Moment hierarchy for the spin-1/2 XY model on a five-coordinated tetragonal net, J = (0.6, 0.2, 1)

Spins 1/2 with Pauli matrices X, Y, Z sit on an infinite five-coordinated tetragonal net. Its 3D cell has eight sites (A1 to A8), and A7(0,0,−1) is A7 shifted by (0,0,−1) cells. Each cell's 20 bonds form three symmetry classes:
class 1, J₁ = 0.6: A1–A7(0,0,−1), A2–A3(0,1,0), A4–A5(0,0,1), A6–A8(0,−1,−1) (making dimers)
class 2, J₂ = 0.2: A1–A3, A1–A8, A2–A4(1,1,0), A2–A7, A3–A5, A4–A6, A5–A8, A6–A7(−1,−1,0) (making squares)
class 3, J₃ = 1: A1–A2, A1–A2(0,−1,−1), A3–A4, A3–A4(1,0,−1), A5–A6, A5–A6(0,1,0), A7–A8, A7–A8(1,0,0) (making chains)
H = Σ J (XᵢXⱼ + YᵢYⱼ) counts each bond once. Bound the ground-state energy per site, e.

Bounds and proved ranges are rounded outwards (lower ends down, upper ends up). Gaps and percentages come from the printed numbers.

Let t₁, t₂, t₃ be the means of ⟨XX + YY⟩ over each class. Then e = 0.3 t₁ + 0.2 t₂ + t₃. Averaged over spin rotations about z, a bond has ⟨XX⟩ = ⟨YY⟩ = t/2. Squares give a first bound. Products are symmetrized, so that anticommuting strings cancel, and a string outside H is bounded by ±1.
Call A1 site 0 and A7(0,0,−1), A3, A8, A2, A2(0,−1,−1) sites 1 to 5, with T₁ = X₀X₁+Y₀Y₁, T₂ = X₀X₂+X₀X₃+Y₀Y₂+Y₀Y₃ and T₃ = X₀X₄+X₀X₅+Y₀Y₄+Y₀Y₅. For V = 4.8 + 0.6 T₁ + 0.2 T₂ + T₃,
  0 ≤ V² = 23.04 + 5.76 T₁ + 1.92 T₂ + 9.6 T₃ + 0.36 T₁² + 0.24 T₁T₂ + 1.2 T₁T₃ + 0.04 T₂² + 0.4 T₂T₃ + T₃².
On average T₁ = t₁, T₂ = 2t₂, T₃ = 2t₃, T₁² ≤ 4, T₁T₂ ≤ 4, T₁T₃ ≤ 4, T₂² ≤ 12, T₂T₃ ≤ 8 and T₃² ≤ 12, so 5.76 t₁ + 3.84 t₂ + 19.2 t₃ ≥ −45.92.
Multiplying by 5/96 gives e ≥ −2.3917.

Any state bounds e from above. These repeat a unit along the given cell vectors, perhaps with commuting or disjoint gates on top, so that interval arithmetic can evaluate them on the infinite lattice.
optimized unit | repeated by | e ≤
16 unentangled spins | (1,0,0) (1,0,−2) (0,1,0) | −1.2027
16 spins with 40 commuting gates exp(−iθSᶻSᶻ), one a bond, in local axes | (1,0,0) (1,0,−2) (0,1,0) | −1.3663
one 16-site cluster | (1,0,0) (1,0,−2) (0,1,0) | −1.3230
one 16-site cluster joined by three 4-site and one 2-site gate | (1,0,0) (1,0,−2) (0,1,0) | −1.3850

The matrix ⟨P†Q⟩ over any list of operators is positive semidefinite in every state. A ground state averaged over symmetries keeps its energy, so entries can be equated under translations and 8 point operations, and many vanish or coincide by spin symmetries and time reversal. Optimizing over the remaining entries, or moments, is a semidefinite program, whose dual certificate is verified in interval arithmetic. The list is centred on A1, with 1 included, and reach is the sum of an operator's sites' distances from the centre, in bonds. For example, with A1, A7(0,0,−1), A3, A2 as sites 0 to 3, the matrix's real part includes
P \ Q | X₀ | X₁ | X₂ | iZ₀Y₂ | iZ₀Y₃
X₀ | 1 | (1/2)t₁ | (1/2)t₂ | (1/2)t₂ | (1/2)t₃
X₁ | (1/2)t₁ | 1 | ⟨X₁X₂⟩ | 0 | 0
X₂ | (1/2)t₂ | ⟨X₁X₂⟩ | 1 | −⟨Z₀Z₂⟩ | 0
iZ₀Y₂ | (1/2)t₂ | 0 | −⟨Z₀Z₂⟩ | 1 | ⟨Y₂Y₃⟩
iZ₀Y₃ | (1/2)t₃ | 0 | 0 | ⟨Y₂Y₃⟩ | 1

rung | operators added (how many) | moments | e ≥ | relative gap to −1.3850 | uncertified t₁, t₂, t₃ | seconds
1 | X, Y, Z to reach 1 (18); H's own bond strings to reach 1 (10) | 26 | −2.1214 | 53% | −1.41, −1.41, −1.41 | <0.1
2 | X, Y, Z to reach 3 (207); H's own bond strings to reach 3 (50) | 885 | −1.9154 | 38% | −1.22, −0.95, −1.36 | 0.2
3 | other Pauli strings on bonds to reach 1 (35) | 962 | −1.6181 | 17% | −0.85, −0.58, −1.25 | 0.3
4 | X, Y, Z to reach 4 (483); other Pauli strings on bonds to reach 3 (175) | 3074 | −1.5877 | 15% | −0.84, −0.56, −1.22 | 7

Starting from rung 3's −1.6181, each group of operators is either dropped or extended by one shell, and the extensions' gains were used to choose rung 4:
operators | e ≥ if dropped | next reach (how many) | moments | e ≥ if extended
X, Y, Z | −1.8967 | 4 (483) | 1718 | −1.5963
H's own bond strings | −1.6181 | 5 (180) | 2509 | −1.6181
other Pauli strings on bonds | −1.9154 | 3 (175) | 2318 | −1.5988
Dropping other Pauli strings on bonds costs most, 0.2973 or 128% of that rung's gap. Of the extensions that were run, that of X, Y, Z gains most, 0.0218 or 9.4% of that rung's gap.

Rung 4 raises the −2.3917 worked out above to −1.5877, with a separate certificate that isn't printed. So −1.5877 ≤ e ≤ −1.3850, which is 0.1823 to 0.3850 below the unentangled state's −1.2027. Diagonalizing 16 sites with periods (1,1,0) (1,−1,−1) (0,0,1) gives an uncertified −1.4357. Minimizing and maximizing a mean under rung 3 and e ≤ −1.3850 bounds it too.
symmetry-averaged mean | rung 4, uncertified | best trial state | proved range
t₁ | −0.836 | −0.656 | −1.540 to 0.265
t₂ | −0.563 | −0.035 | −1.131 to 0.861
t₃ | −1.224 | −1.181 | −1.365 to −0.797
XX on A1–A5 (2 steps) | 0.141 | not run | −0.536 to 0.712
XX on A1–A7 (2 steps) | 0.332 | not run | −0.518 to 0.724
XX on A1–A6(0,1,0) (3 steps) | −0.126 | not run | −0.638 to 0.501
XX on A1–A5(1,0,0) (3 steps) | 0.002 | not run | not run
XX on A1–A5(1,1,0) (4 steps) | 0.086 | not run | not run

At other values of J₂, rung 3 and a state with commuting gates, its repeating unit and angles chosen afresh for each row, give these bounds, beside the rung's uncertified means:
J₂ | e ≥ | e ≤ | relative gap | t₁ | t₂ | t₃ | XX on A1–A5
−0.4 | −1.9211 | −1.8276 | 5.1% | −1.05 | 1.00 | −1.21 | 0.48
−0.2 | −1.7303 | −1.6388 | 5.6% | −1.04 | 0.90 | −1.24 | 0.45
0 | −1.5758 | −1.4633 | 7.7% | −0.98 | 0.54 | −1.28 | 0.35
0.4 | −1.7519 | −1.4262 | 23% | −0.89 | −0.74 | −1.19 | 0.21
0.6 | −1.9123 | −1.5666 | 22% | −0.90 | −0.86 | −1.13 | 0.28
1 | −2.2922 | −1.9258 | 19% | −0.80 | −1.07 | −0.99 | 0.44